Which solvable potential comes closest to the cosh potential in two dimensions?

In the continuum in two dimensions, H = −∇² + V(r) (ħ = 1, mass ½), with V(r) = 50 cosh(r). With n radial nodes, bound the levels (n = 0, m = 0), (n = 1, m = 0), (n = 0, |m| = 2) and (n = 2, m = 0) by pointwise comparison with solvable potentials. Errors, in brackets, are relative to the kinetic energy.

Bounds are rounded outwards (lower ones down, upper ones up). Errors and the gap come from the printed numbers.

Let U be V plus the centrifugal term. If U − W ≥ c everywhere, min–max puts each level above c plus W's level, and U − W ≤ c puts it below. Each c is proved in interval arithmetic, for rounded parameters. Only some of the forms tried are listed. On each side the last is the best, leaving aside any that barely improves on a simpler one. Errors are measured from the middle of the node count's interval.

For n = 0, m = 0, U = 50 cosh(r) − 0.25/r², and a validated node count gives 60.1638 < E < 60.1639, with a kinetic energy near 5.16.
- The oscillator form, W = s(s − 1)/r² + b²r², has the level b(4n + 2s + 1). With s = 0.5 and b = 5.08: W = −0.25/r² + 25.8064r² and U − W ≥ 49.9224, tightest at r ≈ 0.44. Adding 5.08·2 ≈ 10.1600 gives E ≥ 60.082 (1.6%).
- From below, the search found no gain from moving s away from 0.5 in the oscillator form.
- The trigonometric Rosen–Morse form, W = s(s − 1)α²/sin²(αr) − bα cot(αr), has the level −b²/(2n + 2s)² + α²(n + s)² inside a wall at π/α. With α = 2.9, s = 1.08 and b = 3.25: W = 0.726624/sin²(2.9r) − 9.425 cot(2.9r) and U − W ≤ 56.732, tightest at r ≈ 0.21 and 0.73. Adding 3.132² − (3.25/2.16)² ≈ 7.546 gives E ≤ 64.28 (80%).
The gap is 81%. This is how far the two best curves lie from U:
r | 0.063 | 0.18 | 0.37 | 0.61 | 0.87
probability inside r | 2% | 15% | 51% | 85% | 98%
oscillator, below | 0.07 | 0.05 | 0.01 | 0.07 | 0.69
trigonometric Rosen–Morse, above | 40.62 | 0.17 | 0.92 | 0.46 | 2.32

For n = 1, m = 0, U = 50 cosh(r) − 0.25/r², and a validated node count gives 81.124 < E < 81.125, with a kinetic energy near 16.1.
- Oscillator, with s = 0.5 and b = 5.24: W = −0.25/r² + 27.4576r² and U − W ≥ 49.289, tightest at r ≈ 0.76. Adding 5.24·6 ≈ 31.440 gives E ≥ 80.72 (2.5%).
- Trigonometric Rosen–Morse, with α = 2.3, s = 1.2 and b = 5.4: W = 1.2696/sin²(2.3r) − 12.42 cot(2.3r) and U − W ≤ 63.53, tightest at r ≈ 0.18 and 0.99. Adding 5.06² − (5.4/4.4)² ≈ 24.10 gives E ≤ 87.7 (41%).

For n = 0, |m| = 2, U = 50 cosh(r) + 3.75/r², and a validated node count gives 80.965 < E < 80.966, with a kinetic energy near 16.0.
- Oscillator, with s = 2.5 and b = 5.24: W = 3.75/r² + 27.4576r² and U − W ≥ 49.289, tightest at r ≈ 0.76. Adding 5.24·6 ≈ 31.440 gives E ≥ 80.72 (1.5%).
- Trigonometric Rosen–Morse, with α = 1.7, s = 3.23 and b = 14.7: W = 20.816381/sin²(1.7r) − 24.99 cot(1.7r) and U − W ≤ 56.509, tightest at r ≈ 0.52 and 0.97. Adding 5.491² − (14.7/6.46)² ≈ 24.973 gives E ≤ 81.49 (3.3%).

For n = 2, m = 0, U = 50 cosh(r) − 0.25/r², and a validated node count gives 102.99 < E < 103.00, with a kinetic energy near 27.9.
- Oscillator, with s = 0.5 and b = 5.39: W = −0.25/r² + 29.0521r² and U − W ≥ 48.09, tightest at r ≈ 0.96. Adding 5.39·10 ≈ 53.90 gives E ≥ 101.9 (3.9%).
- Trigonometric Rosen–Morse, with α = 1.9, s = 1.45 and b = 9.18: W = 2.355525/sin²(1.9r) − 17.442 cot(1.9r) and U − W ≤ 71.36, tightest at r ≈ 0.19 and 1.2. Adding 6.555² − (9.18/6.9)² ≈ 41.20 gives E ≤ 112.6 (34%).

By these comparisons, the step from (n = 0, |m| = 2) up to (n = 1, m = 0) is between −0.8 and 7.0, which leaves their order open.